Sturmian bounds for H₈⁷⁺ as a piece of the square lattice

Nuclei 1–8, each of charge 1, are fixed in the xy plane at (0,1), (1,0), (1,1), (2,1), (3,1), (4,0), (4,1) and (5,1), in units of 0.8. An electron in ℝ³, at distances r₁, …, r₈ from them, has H = −½Δ − 1/r₁ − … − 1/r₈ in atomic units. We enclose its ground energy E.

Bounds are rounded outwards (lower ones down, upper ones up), and the ratios Mv/v up for E's lower bound and down for its upper one. Gaps and percentages of −E come from the printed bounds.

The point group C₂v makes the sites within {1,8}, {2,6}, {3,7} and {4,5} equivalent. The table gives the distances Rᵢⱼ, the potential of the other charges Zⱼ, and ⟨H⟩ (rounded up) in each nucleus's own 1s orbital. Distances, overlaps and matrices are shown rounded, but used unrounded.
site | to 1 | to 2 | to 3 | to 4 | to 5 | to 6 | to 7 | to 8 | Σ Zⱼ/Rᵢⱼ | 1s energy
1 | 0 | 1.13 | 0.8 | 1.6 | 2.4 | 3.30 | 3.2 | 4 | 4.04 | −3.80
2 | 1.13 | 0 | 0.8 | 1.13 | 1.79 | 2.4 | 2.53 | 3.30 | 4.69 | −4.27
3 | 0.8 | 0.8 | 0 | 0.8 | 1.6 | 2.53 | 2.4 | 3.2 | 5.50 | −4.54
4 | 1.6 | 1.13 | 0.8 | 0 | 0.8 | 1.79 | 1.6 | 2.4 | 5.61 | −4.81
Site 4 gives E ≤ −4.81, and merging all 8 units of charge gives E ≥ −32.

In the inner product of −½Δ + k²/2, k/rᵢ = Σₙ Pᵢₙ/n, where Pᵢₙ projects on the n² Sturmians of shell n about site i (hydrogen orbitals, all with exponent k). So H ≥ −k²/2 exactly when K = Σ ZᵢPᵢₙ/n is at most k (Birman–Schwinger). Past shell N, replacing 1/n by 1/(N+1) raises K and gives a lower bound on E, while replacing it by 0 gives an upper bound. As Σₙ Pᵢₙ = 1, either leaves a finite matrix.

For N = 1, K ≤ 4 + ½Σ ZᵢPᵢ₁, and that sum's nonzero eigenvalues are those of Mᵢⱼ = S(Rᵢⱼ)Zⱼ, with the overlap S(R) = (1+kR)e^(−kR). For a positive v, the top one lies between the least and greatest (Mv)ᵢ/vᵢ (Collatz–Wielandt). At k = 4.7, S(0.8) = 0.111, S(1.13) = 0.031, S(1.6) = 0.0046, S(1.79) = 0.0021 and the rest are under 0.0005. Here are M, with its columns summed over equivalent sites, and a v:
M | 1,8 | 2,6 | 3,7 | 4,5 | v | Mv/v
1 | 1.000 | 0.031 | 0.111 | 0.005 | 1 | 1.147
2 | 0.031 | 1.000 | 0.111 | 0.033 | 1 | 1.176
3 | 0.111 | 0.111 | 1.000 | 0.115 | 1 | 1.338
4 | 0.005 | 0.033 | 0.115 | 1.111 | 1 | 1.265
So K ≤ 4 + 1.338/2 ≤ 4.7, and E ≥ −11.045.
For the upper bound, K ≥ Σ ZᵢPᵢ₁. At k = 2.25, S(0.8) = 0.463, S(1.13) = 0.278, S(1.6) = 0.126, S(1.79) = 0.090, S(2.4) = 0.029, S(2.53) = 0.023, S(3.2) = 0.0061, S(3.30) = 0.0050 and S(4) = 0.0012. Here are M, with its columns summed over equivalent sites, and a v:
M | 1,8 | 2,6 | 3,7 | 4,5 | v | Mv/v
1 | 1.001 | 0.283 | 0.469 | 0.155 | 3 | 2.417
2 | 0.283 | 1.029 | 0.485 | 0.368 | 4 | 2.307
3 | 0.469 | 0.485 | 1.029 | 0.589 | 5 | 2.287
4 | 0.155 | 0.368 | 0.589 | 1.463 | 5 | 2.438
So K reaches 2.287 ≥ 2.25, and E ≤ −2.53125.

More shells, with k tuned, give these bounds in interval arithmetic. Only functions invariant under C₂v are needed, as the ground state is positive.
N | functions | tail 8/(N+1) | lower | upper | gap/(−E) | time
1 | 4 | 4 | −10.8 | −2.6 | 140% | 40 ms
2 | 16 | 8/3 | −7.19 | −3.89 | 56% | 30 ms
3 | 40 | 2 | −6.33 | −4.76 | 27% | 40 ms
4 | 80 | 8/5 | −6.04 | −5.31 | 12% | 40 ms
6 | 224 | 8/7 | −5.90 | −5.74 | 2.7% | 0.1 s
8 | 480 | 8/9 | −5.879 | −5.837 | 0.72% | 0.4 s
12 | 1456 | 8/13 | −5.8714 | −5.8627 | 0.15% | 4.5 s
13 | 1820 | 4/7 | −5.8708 | −5.8642 | 0.11% | 7.1 s
From N = 8 to 13 the gap falls like N^−3.8. The upper bound passes site 4's −4.81 by N = 4. An uncertified Ritz calculation in 380 Gaussians gives −5.8684.

A cut only misprices the weight beyond it. Here, uncertified, are the N = 13 trial state's weights ⟨Pᵢₙ⟩ in percent, the Gaussians' ⟨1/rᵢ⟩ = −∂E/∂Zᵢ, and the same derivative of the N = 2 lower bound.
site | n=1 | 2 | 3 | 4 | 5 | 6 | n>6 | ⟨1/rᵢ⟩ | at N=2
1 | 2.8 | 10.3 | 19.3 | 20.5 | 17.0 | 13.1 | 17.0 | 0.583 | 1.15
2 | 9.4 | 22.0 | 25.3 | 19.2 | 12.7 | 6.0 | 5.4 | 0.812 | 1.30
3 | 18.5 | 24.6 | 21.4 | 15.5 | 10.7 | 4.9 | 4.4 | 0.973 | 1.55
4 | 35.3 | 32.6 | 20.5 | 7.1 | 3.0 | 0.5 | 1.0 | 1.31 | 1.54
So ⟨−½Δ⟩ ≈ −5.868 + 2×0.583 + 2×0.812 + 2×0.973 + 2×1.31 ≈ 1.5. Cutting only some sites from 8 shells to 2 drops the lower bound from −5.879 to −6.338 for {1,8} (7.8% of −E), −6.141 for {2,6} (4.5%), −6.096 for {3,7} (3.7%) and −5.951 for {4,5} (1.2%).

Taking one nucleus away, with the others fixed, releases its repulsion less the rise in E:
removed | N | new E | repulsion lost | net energy released
1 | 8 | [−5.386, −5.361] | [4.0412, 4.0413] | [3.531, 3.564]
2 | 8 | [−5.238, −5.197] | [4.6919, 4.6920] | [4.018, 4.066]
3 | 8 | [−5.187, −5.144] | [5.4994, 5.4995] | [4.772, 4.823]
4 | 8 | [−4.882, −4.826] | [5.6095, 5.6096] | [4.564, 4.628]
Losing nucleus 3 provably releases most among these.